Frustrating spins 5/2 on an edge-capped tetrahedron

All 5 sites have spin s = 5/2. H = Σ J Sᵢ·Sⱼ over 8 bonds:
J = 4 on 1–4, 2–4, 3–4
J = −1 on 1–5, 2–5
J = x on 1–2, 1–3, 2–3
As x rises from 0, bound the first point x* at which the ground state's total spin changes.

Bounds are rounded outwards (lower ones down, upper ones up), and the intercepts and slopes of the states' lines are rounded up. Percentages come from the printed bounds.

Write H = A + xB. For x ≤ 0, Lieb–Mattis applies to the sublattices {1,2,3,5} and {4}, of spins 4×5/2 = 10 and 5/2, so S = 15/2. Let E be the lowest energy with S = 15/2, and F that of the other 12 sectors. Certified diagonalization (<0.1 s) gives, at x = 0:
S | multiplets | energy ≥ | slope ⟨B⟩ ≤
7/2 | 120 | −75.138 | 17.578
9/2 | 115 | −79.897 | 16.960
11/2 | 100 | −85.306 | 16.780
13/2 | 79 | −91.076 | 17.377
15/2 | 56 | −96.970 | 18.748
17/2 | 35 | −72.745 | 18.747
19/2 | 20 | −44.737 | 18.746
21/2 | 10 | −12.885 | 18.747
The 5 sectors left out have energy ≥ −71.267.

Split B into solvable pieces, with S(…) summing spins:
  0.5 S(1,2,3)² ≥ 0.5×(1/2)×(3/2) = 0.375
Subtract the squares' s(s+1) terms, 1.5×8.75 = 13.125. So B ≥ 0.375 − 13.125 = −12.75. By Weyl, F ≥ −91.076 − 12.75x while E's state at x = 0 gives E ≤ −96.969 + 18.748x, so x* ≥ 5.893/31.498 ≥ 0.187.

E and F are concave, so they lie above their chords and below their states' lines ⟨A⟩ + x⟨B⟩. The spin holds while one of E's lines is under F's chords, and has changed once one of F's lines is under E's chords. A coarse scan first finds the spin changed at x = 1.5, so start there.
x = 1.5: E ≥ −68.851 with line −96.966 + 18.744x, and F ≥ −69.873 (S = 13/2) with line −87.636 + 11.843x.
  −96.966 + 18.744x minus F's chord is −5.89 at 0 and 1.023 at 1.5, so x* ≥ 1.5×5.89/6.913 ≥ 1.278.
  −87.636 + 11.843x minus E's chord is 9.334 at 0 and −1.0205 at 1.5, so x* ≤ 1.5×9.334/10.3545 ≤ 1.353.
x = 1.3: E ≥ −72.6 with line −96.967 + 18.745x, and F ≥ −72.264 (S = 13/2) with line −87.975 + 12.087x.
  [0, 1.3] is safe: at worst, at 1.3, −72.598 < −72.264.
  −96.966 + 18.744x minus F's chord is −0.3348 at 1.3 and 1.023 at 1.5, so x* ≥ 1.3 + 0.2×0.3348/1.3578 ≥ 1.3493.
  −87.975 + 12.087x minus E's chord is 0.3381 at 1.3 and −0.9935 at 1.5, so x* ≤ 1.3 + 0.2×0.3381/1.3316 ≤ 1.3508.

So 1.3493 ≤ x* ≤ 1.3508. The width is 0.11% of the lower end, and Weyl's bound reached 14% of that end. Classical spins start to cant near 1.33. Further diagonalization finds a ground state with S = 13/2 at x = 1.36 and 1.5; S = 9/2 at x = 2; S = 7/2 at x = 3; S = 5/2 at x = 5; S = 3/2 at x = 10.